Choosing N-representability conditions beyond P, Q and G: two Si–H σ bonds and one Si–N σ bond of the molecule [SiH3]N1C=N1 with its Si–H7 bond stretched to 3.45 Å

The molecule CH₄N₂Si (SMILES [SiH3]N1C=N1, with its heavy atoms numbered from the left), with its Si–H7 bond stretched from 1.47 to 3.45 Å. Bond lengths in Å: Si–N2 1.73; Si–H6 1.46. We keep 6 electrons in 6 localized RHF/6-31G* orbitals, and freeze the other 32. Filled in the mean field: 1 = σ(Si–N2), 2 = σ(Si–H6), 3 = σ(Si–H7). Empty: 4 = σ*(Si–H7), 5 = σ*(Si–N2), 6 = σ*(Si–H6).

H = Σ h_pq E_pq + ½ Σ (pq|rs)(E_pq E_rs − δ_qr E_ps), where E_pq = a_p†a_q + b_p†b_q, and a and b annihilate up and down electrons. Our bounds are for this finite model, defined by these rounded integrals, with h_pq = h_qp, (pq|rs) = (qp|rs) = (rs|pq) and all others zero. Repulsion integrals under 12 were replaced by their mean field. All energies are in millihartree.
h11 = −2452, h22 = −2138, h33 = −1412, h44 = −1515, h55 = −1520, h66 = −1461, h12 = −74, h13 = −24, h14 = 37, h15 = 16, h16 = −14, h23 = −12, h24 = −17, h25 = −67, h26 = −51, h34 = −223, h35 = −11, h36 = −54, h45 = −50, h46 = −79, h56 = −38
(11|11) = 710, (11|22) = 276, (11|33) = 190, (11|44) = 288, (11|55) = 460, (11|66) = 305, (22|22) = 587, (22|33) = 194, (22|44) = 248, (22|55) = 313, (22|66) = 502, (33|33) = 361, (33|44) = 316, (33|55) = 209, (33|66) = 202, (44|44) = 328, (44|55) = 280, (44|66) = 258, (55|55) = 395, (55|66) = 321, (66|66) = 475
(14|14) = 22, (15|15) = 88, (16|16) = 13, (24|24) = 14, (25|25) = 21, (26|26) = 116, (34|34) = 126, (35|35) = 13, (36|36) = 12, (45|45) = 24, (46|46) = 18, (56|56) = 26
(11|14) = −64, (11|15) = −103, (11|16) = −33, (11|25) = 33, (11|26) = 40, (11|34) = 76, (11|35) = 20, (11|45) = 62, (11|56) = 57, (22|15) = 28, (22|16) = 29, (22|23) = −13, (22|24) = −17, (22|26) = −72, (22|34) = 71, (22|35) = −20, (22|36) = 42, (33|14) = 21, (33|15) = 15, (33|24) = 17, (33|26) = 21, (33|34) = −72, (33|35) = 12, (33|36) = −12, (33|45) = −16, (33|46) = 17, (44|26) = 33, (55|14) = −23, (55|15) = −30, (55|16) = −12, (55|26) = 41, (55|34) = 75, (55|36) = 12, (55|45) = 22, (55|56) = 19, (66|15) = 23, (66|16) = 22, (66|26) = −66, (66|34) = 73, (66|35) = −14, (66|36) = 34
(12|26) = 12, (13|34) = 15, (14|15) = 35, (15|16) = 21, (15|45) = −14, (15|56) = −17, (23|26) = 17, (24|46) = 12, (25|56) = 19, (26|34) = 14, (34|35) = −16, (34|36) = 18, (34|45) = 18

How cheaply can we bound the energy E of the lowest singlet to within 0.1? The variational 2-RDM (two-electron reduced density matrix) lower bound, or bootstrap, is a semidefinite program. Its unknowns are the one- and two-body moments (expectation values), and it minimizes ⟨H⟩ under conditions that the true state meets. The moments that it finds, the minimizer, need not be those of any state. They can be taken real, and averaged over spin rotations. We start with the sum rules ⟨N⟩ = 6, ⟨E_pq N⟩ = 6⟨E_pq⟩ and ⟨S²⟩ = 0, and with ⟨O†O⟩ ≥ 0 for every O that removes two electrons (the P condition), adds two (Q) or moves one (G). At each step we try further conditions, going on to larger ones, up to a limit, if none gains much. We shortlist them by their results, and from that list keep the cheapest that meets the target, or else the cheapest that gains at least half as much as the best.

For orbital 1, say, α1 = a1†a1, β1 = b1†b1, α1′ = 1 − α1, n1 = E11, m1 = 2 − n1, S1 is its spin, and z1, s1 and d1 project on zero, single and double occupation. A configuration lists the number of electrons in each orbital. The upper bound comes from a trial state, here the lowest singlet eigenvector, at −7785.676. Its main configurations, with their weights rounded down, are 222000 78.8%, 220200 15.9%, 221100 2.1%, 220101 0.97%, 202002 0.57%, 220110 0.48%. Numbers are computed in floating point unless they are called proved. Proved bounds are rounded outwards. Unproved energies and gains can be off by 1 in their last digit, as we round them so that they add up. Working uses the printed numbers, an expectation value given without working uses the unrounded moments, and a 0 may be a small number rounded.

Step 1. P, Q and G give −7788.059, which leaves a gap of 2.383. We show a few of the moments, rounded, in units of 10⁻⁴. We mostly pick ones that differ a lot from the trial state's, or that a test below depends on.
moment | meaning | trial state | minimizer
m1m2 | holes in σ(Si–N2) times holes in σ(Si–H6) | 3 | 121
m1n4 | holes in σ(Si–N2) times electrons in σ*(Si–H7) | 80 | 203
m1n5 | holes in σ(Si–N2) times electrons in σ*(Si–N2) | 154 | 212
m1n6 | holes in σ(Si–N2) times electrons in σ*(Si–H6) | 10 | 126
m2n5 | holes in σ(Si–H6) times electrons in σ*(Si–N2) | 10 | 135
E51² | a pair from σ(Si–N2) to σ*(Si–N2) | −1096 | −1171
E51E61 | electrons from σ(Si–N2) to σ*(Si–N2) and from σ(Si–N2) to σ*(Si–H6) | −223 | −356
Against the trial state, the minimizer changes the terms of H that move no electrons by +4.16. Among the others, it saves most on moving a pair from σ(Si–N2) to σ*(Si–N2) (−0.65), then two electrons from σ(Si–N2) to σ*(Si–N2) and σ*(Si–H6) (−0.56), then a pair from σ(Si–H6) to σ*(Si–H6) (−0.54).

To find the numbered tests, we scan thousands of simple inequalities at the minimizer, and pick a few that it breaks, favouring short ones with a large estimated gain. For contrast, we sometimes add one that it meets.

Erdahl's T1 condition is ⟨O†O + OO†⟩ ≥ 0 for any sum O of products of three annihilators. The three-body terms cancel.
(1) This tests the amplitude for moving an electron from σ*(Si–N2) to σ*(Si–H6) with the T1 operators u = b1a2a5, v = b1a2a6 and w = a2a5b6, writing (u,v) for ⟨u†v + vu†⟩.
(u,u) = ⟨β1α2α5 + β1′α2′α5′⟩ = ⟨½ n5 + ¼ m1m2 − ¼ m1n5 − ¼ m2n5 − ⅓ S1·S2 − ⅓ S1·S5 + ⅓ S2·S5⟩ = ½(172) + ¼(121) − ¼(212) − ¼(135) − ⅓(0) − ⅓(−7) + ⅓(−1) = 31.5
(v,v) = ⟨β1α2α6 + β1′α2′α6′⟩ = ⟨½ n6 + ¼ m1m2 − ¼ m1n6 − ¼ m2n6 − ⅓ S1·S2 − ⅓ S1·S6 + ⅓ S2·S6⟩ = ½(289) + ¼(121) − ¼(126) − ¼(334) − ⅓(0) − ⅓(−2) + ⅓(0) ≈ 60
(w,w) = ⟨α2α5β6 + α2′α5′β6′⟩ = ⟨½ m2 − ¼ m2n5 − ¼ m2n6 + ¼ n5n6 + ⅓ S2·S5 − ⅓ S2·S6 − ⅓ S5·S6⟩ = ½(185) − ¼(135) − ¼(334) + ¼(127) + ⅓(−1) − ⅓(0) − ⅓(5) = 5
(u,v) = ⟨a6†a5 − a6†a5β1′ − a6†a5α2′⟩ = ⟨½ E65 − ⅓ E65m1 − ⅙ E65m2 + ⅙ E61E15 − ⅙ E62E25⟩ = ½(−81) − ⅓(34) − ⅙(−3) + ⅙(7) − ⅙(−3) ≈ −50
(u,w) = ⟨−b6†b1α2′ + b6†b1α5⟩ = ⟨−⅓ E61m2 + ⅓ E61n5 + ⅙ E62E21 + ⅙ E51E65⟩ = −⅓(19) + ⅓(0) + ⅙(−1) + ⅙(4) ≈ −5.8
(v,w) = ⟨a5†b6†b1a6⟩ = ⟨⅙ E51n6 + ⅓ E61E56⟩ = ⅙(2) + ⅓(−17) ≈ −5.3
For O = 4u + 3v + 3w, (O,O) = 16(31.5) + 9(60) + 9(5) + 24(−50) + 24(−5.8) + 18(−5.3) ≈ −346, which is impossible. The trial state gives 131. Mixing in 346/477 ≈ 73% of the trial state would repair it, so alone it can close at most that much of the gap.

(2) An odd number of electrons in σ(Si–N2), σ*(Si–H7) and σ*(Si–N2) leaves a net spin. With Y = m1 − n4 − n5 + 1 and T = S1 + S4 + S5, Y + 2Tz is odd, so its square is at least 1, and averaging over rotations gives 3Y² + 4T² ≥ 3.
⟨Y²⟩ = ⟨1 + 3 m1 − n4 − n5 + 2 z1 + 2 d4 + 2 d5 − 2 m1n4 − 2 m1n5 + 2 n4n5⟩ = 10000 + 3(131) − 3688 − 172 + 2(56) + 2(1648) + 2(49) − 2(203) − 2(212) + 2(197) = 9603
⟨T²⟩ = ⟨¾ s1 + ¾ s4 + ¾ s5 + 2 S1·S4 + 2 S1·S5 + 2 S4·S5⟩ = ¾(19) + ¾(392) + ¾(73) + 2(0) + 2(−7) + 2(−47) = 255
⟨3Y² + 4T² − 3⟩ = 3(9603) + 4(255) − 30000 = −171, which is impossible. The trial state gives 48. So alone it can close at most 171/219 ≈ 78% of the gap.

(3) An orbital that is empty or doubly occupied acts as a spin ½ (Anderson's pseudospin), which adding a pair flips. W = ¼[(n1 − 1)(n2 − 1) + (E12² + E21²)] is a product of the pseudospins of σ(Si–N2) and σ(Si–H6). It is ¼ or −¾ if neither is singly occupied, and otherwise 0. So W ≤ ¼(1 − s1).
⟨¼(1 − s1) − W⟩ = ⟨¼ m2 + ½ z1 − ¼ m1m2 − ½ E21²⟩ = ¼(185) + ½(56) − ¼(121) − ½(46) = 21, so it holds. The trial state gives 51.

T2 is like T1, but for products of a creator followed by two annihilators. T2′ extends T2 by letting each of its two squares add its own single annihilators, on any of the same orbitals, to O. Braces limit O to some orbitals. Three sets in braces give the orbitals for each of O's three factors. We can ask that a few orbitals have a positive reduced density matrix, with only the electron numbers and spins that the other orbitals can complete. Its higher moments are new unknowns, shared with any other condition on those orbitals.
A condition's cost is its number of Lagrange multipliers: one for an equation or inequality, and r(r + 1)/2 for each spin block with r rows, which makes 2034 for P, Q and G. Its least eigenvalue is that of its matrix at the current minimizer, in the moments' units, with a row for each distinct product of operators. Its gain is the rise in the bound when we add it and solve again. A density matrix has a row for each allowed state. Higher moments are chosen to make the least eigenvalue as large as possible, even where kept conditions share them.
To search for good orbitals for a type of condition, we estimate the gains of many choices, solve with up to three of the most promising, and list the best. Other candidates may just take the orbitals of a numbered test. In all we solve with 22 conditions, and list 10.
condition | cost | least eigenvalue | gain
(2) alone | 1 | – | 0.016
(1) alone | 1 | – | 0.076
T1 on {2}{1,5}{5,6} | 34 | −13 | 0.091
T1 on {1,4,5} | 37 | −10 | 0.044
T2 on {3,4,5,6}†{6}{3,5} | 172 | −10 | 0.102
T2′ on {3,6}†{1}{1,5,6} | 181 | −15 | 0.103
T1 on {4}{1,3}{1,2,3,4,5,6} | 199 | −17 | 0.250
T1 on {1,2,5,6} | 220 | −18 | 0.331
density matrices of {1,3,4}, {1,5,6} and {2,5,6} | 315 | −2.5 | 0.523
T2′ on {4,6}†{1,4}{4,5,6} | 520 | −15 | 0.150
We keep T1 on {1,2,5,6}, and the gap falls to 2.052.

Step 2.
moment | meaning | trial state | minimizer
m1m2 | holes in σ(Si–N2) times holes in σ(Si–H6) | 3 | 87
m1n6 | holes in σ(Si–N2) times electrons in σ*(Si–H6) | 10 | 100
m3n4 | holes in σ(Si–H7) times electrons in σ*(Si–H7) | 7021 | 7103
m3n5 | holes in σ(Si–H7) times electrons in σ*(Si–N2) | 144 | 222
E51² | a pair from σ(Si–N2) to σ*(Si–N2) | −1096 | −1156

(4) This tests the amplitude for moving an electron from σ*(Si–H7) to σ*(Si–H6) with the T1 operators u = a3a4a5, v = a2a3a5 and w = a3a5a6.
(u,u) = ⟨α3α4α5 + α3′α4′α5′⟩ = ⟨½ m3 − ¼ m3n4 − ¼ m3n5 + ¼ n4n5 + ⅓ S3·S4 + ⅓ S3·S5 + ⅓ S4·S5⟩ = 58
(v,v) = ⟨α2α3α5 + α2′α3′α5′⟩ = ⟨½ n5 + ¼ m2m3 − ¼ m2n5 − ¼ m3n5 + ⅓ S2·S3 + ⅓ S2·S5 + ⅓ S3·S5⟩ = 27
(w,w) = ⟨α3α5α6 + α3′α5′α6′⟩ = ⟨½ m3 − ¼ m3n5 − ¼ m3n6 + ¼ n5n6 + ⅓ S3·S5 + ⅓ S3·S6 + ⅓ S5·S6⟩ = 1794
(u,v) = ⟨a4†a2α3′ − a4†a2α5⟩ = ⟨⅙ E42m3 − ⅙ E42n5 + ⅙ E43E32 + ⅙ E52E45⟩ = 17
(u,w) = ⟨a6†a4α3′ − a6†a4α5⟩ = ⟨⅙ E64m3 − ⅙ E64n5 + ⅙ E63E34 + ⅙ E54E65⟩ = 333
(v,w) = ⟨−a6†a2α3′ + a6†a2α5⟩ = ⟨−⅙ E62m3 + ⅙ E62n5 − ⅙ E63E32 − ⅙ E52E65⟩ = 16
For O = 6u − 2v − w, (O,O) = 36(58) + 4(27) + 1794 − 24(17) − 12(333) + 4(16) = −350, which is impossible. The trial state gives 137. So alone it can close at most 350/487 ≈ 72% of the gap.

We solve with 17 conditions, and list 7.
condition | cost | least eigenvalue | gain
(4) alone | 1 | – | 0.048
T2′ on {1,4} | 81 | −4.9 | 0.028
T2 on {3,5,6}†{1}{1,4,6} | 141 | −10 | 0.050
T1 on {1,3,4,5} | 220 | −15 | 0.209
density matrices of {1,3,4}, {1,5,6} and {2,5,6} | 315 | −1.3 | 0.280
T1 on {1,2}{3,4,6}{1,2,3,4,6} | 510 | −18 | 0.405
T2′ on {1,3,4,5,6}†{1}{4,6} | 520 | −9.6 | 0.157
We keep T1 on {1,3,4,5}, and the gap falls to 1.843.

Step 3.
moment | meaning | trial state | minimizer
m1m2 | holes in σ(Si–N2) times holes in σ(Si–H6) | 3 | 86
m1n4 | holes in σ(Si–N2) times electrons in σ*(Si–H7) | 80 | 145
m1n6 | holes in σ(Si–N2) times electrons in σ*(Si–H6) | 10 | 100
m3n4 | holes in σ(Si–H7) times electrons in σ*(Si–H7) | 7021 | 7092
E62E43 | electrons from σ(Si–H6) to σ*(Si–H6) and from σ(Si–H7) to σ*(Si–H7) | −165 | −328

(5) This tests the amplitude for moving two electrons from σ(Si–H7) and σ*(Si–H7) to σ(Si–H6) and σ*(Si–H6) with the T1 operators u = a1a3a4, v = a1a2a6 and w = a1a4a6.
(u,u) = ⟨α1α3α4 + α1′α3′α4′⟩ = ⟨½ n4 + ¼ m1m3 − ¼ m1n4 − ¼ m3n4 + ⅓ S1·S3 + ⅓ S1·S4 + ⅓ S3·S4⟩ = 9
(v,v) = ⟨α1α2α6 + α1′α2′α6′⟩ = ⟨½ n6 + ¼ m1m2 − ¼ m1n6 − ¼ m2n6 + ⅓ S1·S2 + ⅓ S1·S6 + ⅓ S2·S6⟩ = 59
(w,w) = ⟨α1α4α6 + α1′α4′α6′⟩ = ⟨½ m1 − ¼ m1n4 − ¼ m1n6 + ¼ n4n6 + ⅓ S1·S4 + ⅓ S1·S6 + ⅓ S4·S6⟩ = 31
(u,v) = ⟨a2†a6†a4a3⟩ = ⟨⅙ E23E64 − ⅙ E63E24⟩ = 18
(u,w) = ⟨a6†a3α1′ − a6†a3α4⟩ = ⟨⅙ E63m1 − ⅙ E63n4 + ⅙ E61E13 + ⅙ E43E64⟩ = −18
(v,w) = ⟨−a4†a2α1′ + a4†a2α6⟩ = ⟨−⅙ E42m1 + ⅙ E42n6 − ⅙ E41E12 − ⅙ E62E46⟩ = 16
For O = 2u − v + w, (O,O) = 4(9) + 59 + 31 − 4(18) + 4(−18) − 2(16) = −50, which is impossible. The trial state gives 50.

Doublet or quartet limits O to that spin.
We solve with 27 conditions, and list 11.
condition | cost | least eigenvalue | gain
(5) with any coefficients | 6 | −9.9 | 0.066
T1 on {1}{4,6}{2,3,4} | 81 | −12 | 0.122
T2′ on {3,6} | 81 | −2.0 | 0.002
T1 on {5}{3,6}{1,2,4,6} | 148 | −13 | 0.181
T1 on {2,3,5,6} | 220 | −8.9 | 0.122
T2 on {2,3,5,6}†{2}{3,4,6} | 378 | −7.3 | 0.115
T2′ on {1,2,3}†{2}{3,5,6} | 451 | −9.7 | 0.057
T1 on {2,3,4,5,6} | 875 | −23 | 0.588
quartet T2 on {1,2,3,5,6}†{1,3,4,6}{2,3,4,6} | 1275 | −20 | 0.822
T2′ on {1,2,3,6}†{1}{1,3,4,5,6} | 1312 | −16 | 0.173
T1 on {2,6}{1,2,4,5,6}{1,3,4,5,6} | 1312 | −19 | 0.840
We keep T1 on {2,3,4,5,6}, and the gap falls to 1.255.

Step 4.
moment | meaning | trial state | minimizer
m1m2 | holes in σ(Si–N2) times holes in σ(Si–H6) | 3 | 75
m1n4 | holes in σ(Si–N2) times electrons in σ*(Si–H7) | 80 | 122
m1n6 | holes in σ(Si–N2) times electrons in σ*(Si–H6) | 10 | 81
m3n4 | holes in σ(Si–H7) times electrons in σ*(Si–H7) | 7021 | 7079
E51E61 | electrons from σ(Si–N2) to σ*(Si–N2) and from σ(Si–N2) to σ*(Si–H6) | −223 | −310
Against the trial state, the minimizer changes the terms of H that move no electrons by +2.56. Among the others, it saves most on moving two electrons from σ(Si–N2) to σ*(Si–N2) and σ*(Si–H6) (−0.37), then an electron from σ(Si–N2) to σ*(Si–N2) (−0.32), then an electron from σ*(Si–H7) to σ*(Si–H6) (−0.28).

(6) This tests the amplitude for moving two electrons from σ(Si–H7) and σ*(Si–H7) to σ(Si–N2) and σ*(Si–H6) with the T1 operators u = a1a3a4, v = a2a3a4 and w = a1a2a6.
(u,u) = ⟨α1α3α4 + α1′α3′α4′⟩ = ⟨½ n4 + ¼ m1m3 − ¼ m1n4 − ¼ m3n4 + ⅓ S1·S3 + ⅓ S1·S4 + ⅓ S3·S4⟩ = 8
(v,v) = ⟨α2α3α4 + α2′α3′α4′⟩ = ⟨½ n4 + ¼ m2m3 − ¼ m2n4 − ¼ m3n4 + ⅓ S2·S3 + ⅓ S2·S4 + ⅓ S3·S4⟩ = 6
(w,w) = ⟨α1α2α6 + α1′α2′α6′⟩ = ⟨½ n6 + ¼ m1m2 − ¼ m1n6 − ¼ m2n6 + ⅓ S1·S2 + ⅓ S1·S6 + ⅓ S2·S6⟩ = 61
(u,v) = ⟨−a2†a1α3′ + a2†a1α4⟩ = ⟨−⅙ E21m3 + ⅙ E21n4 − ⅙ E23E31 − ⅙ E41E24⟩ = 2
(u,w) = ⟨a2†a6†a4a3⟩ = ⟨⅙ E23E64 − ⅙ E63E24⟩ = 16
(v,w) = ⟨−a1†a6†a4a3⟩ = ⟨−⅙ E13E64 + ⅙ E63E14⟩ = −18
For O = 2u − 2v − w, (O,O) = 4(8) + 4(6) + 61 − 8(2) − 4(16) + 4(−18) = −35, which is impossible. The trial state gives 29.5. So alone it can close at most 35/64.5 ≈ 54% of the gap.

We solve with 18 conditions, and list 8.
condition | cost | least eigenvalue | gain
(6) alone | 1 | – | 0.018
T2′ on {1,4} | 81 | −0.75 | 0.001
T1 on {1,2}{2,3}{4,6} | 126 | −5.2 | 0.032
T1 on {1,2,3,4} | 220 | −4.9 | 0.026
T2′ on {1,2}†{1,2,3,6}{1,2,3,6} | 898 | −11 | 0.049
T2 on {1,4,5}†{1,5}{2,3,5,6} | 1266 | −3.5 | 0.085
T1 on {1,3,5}{1,4,6}{1,2,5,6} | 1299 | −10 | 0.355
T1 on {2,6}{1,2,4,5,6}{1,3,4,5,6} | 1312 | −9.5 | 0.300
We keep T1 on {1,3,5}{1,4,6}{1,2,5,6}, and the gap falls to 0.900.

Step 5.
moment | meaning | trial state | minimizer
m1m2 | holes in σ(Si–N2) times holes in σ(Si–H6) | 3 | 75
m1n6 | holes in σ(Si–N2) times electrons in σ*(Si–H6) | 10 | 83
m2n5 | holes in σ(Si–H6) times electrons in σ*(Si–N2) | 10 | 69
E51 | an electron from σ(Si–N2) to σ*(Si–N2) | 269 | 278
E51E61 | electrons from σ(Si–N2) to σ*(Si–N2) and from σ(Si–N2) to σ*(Si–H6) | −223 | −279

We solve with 15 conditions, and list 7.
condition | cost | least eigenvalue | gain
T1 on {1,2}{1,3,4}{3,4,6} | 370 | −4.9 | 0.021
T2′ on {1,4}†{1}{3,4,5,6} | 387 | −0.89 | 0.002
T2′ on {1,4,5} | 606 | −1.6 | 0.008
T1 on {1,2,4,5,6} | 875 | −4.3 | 0.114
T2 on {1,3,4,6}†{3,4}{1,3,6} | 1200 | −3.7 | 0.024
T2 on {1,4,5,6}†{1,4}{1,3,5,6} | 2236 | −4.3 | 0.042
all of T1 | 2695 | −9.0 | 0.409
We keep all of T1, and the gap falls to 0.491.

Step 6.
moment | meaning | trial state | minimizer
m1m2 | holes in σ(Si–N2) times holes in σ(Si–H6) | 3 | 43
m1n6 | holes in σ(Si–N2) times electrons in σ*(Si–H6) | 10 | 49
m2n5 | holes in σ(Si–H6) times electrons in σ*(Si–N2) | 10 | 42
E51 | an electron from σ(Si–N2) to σ*(Si–N2) | 269 | 271
E62² | a pair from σ(Si–H6) to σ*(Si–H6) | −1679 | −1689

We solve with 17 conditions, and list 9.
condition | cost | least eigenvalue | gain
T2 on {1,5}†{1,5}{2,3,5,6} | 570 | −0.70 | 0.011
density matrix of {2,3,5,6} | 860 | −0.15 | 0.088
T1 on {1,2,3,4,5} | 875 | 0.30 | 0.000
T1 on {1,2,4,5,6} | 875 | 0.26 | 0.000
density matrices of {2,3,5,6} and {2,4,5,6} | 1720 | −0.18 | 0.135
T2′ on {2,3,5,6} | 2928 | −2.3 | 0.020
T2 on {1,3,4,6}†{1,3,4}{1,2,3,4,5,6} | 7062 | −5.4 | 0.057
T2 on {1,2,3,4,5,6}†{2,3,4,6}{1,2,3,4,6} | 12270 | −6.4 | 0.128
all of T2 | 27531 | −12 | 0.468
The last addition has cut the gain of T1 on {1,2,4,5,6} from 0.114 to 0.000. We keep all of T2, and the gap falls to 0.023.

These six additions cost 32840, and meet the target. Leaving out each addition in turn would lose 0.000, 0.000, 0.000, 0.000, 0.001 and 0.468. So all of T1, the costliest that the target can spare, could now be dropped, which would save 2695 and leave a gap of 0.024. For comparison, P, Q and G would leave 0.491 with all of T1 at a cost of 2695, or 0.024 with all of T2′ at a cost of 30201.

For the conditions that we kept, the Lagrange multipliers write H as a constant plus terms with nonnegative expectation values (a sum-of-squares certificate, too long to print). Rounding them and the trial state, checking in exact arithmetic and rounding the result outwards proves −7785.699 ≤ E ≤ −7785.675.
Evaluating the certificate in the trial state shows where the remaining gap is, rounded so as to add up: 0.001 in P, 0.002 in all of T1 and 0.020 in all of T2. The other conditions have under 0.001 each.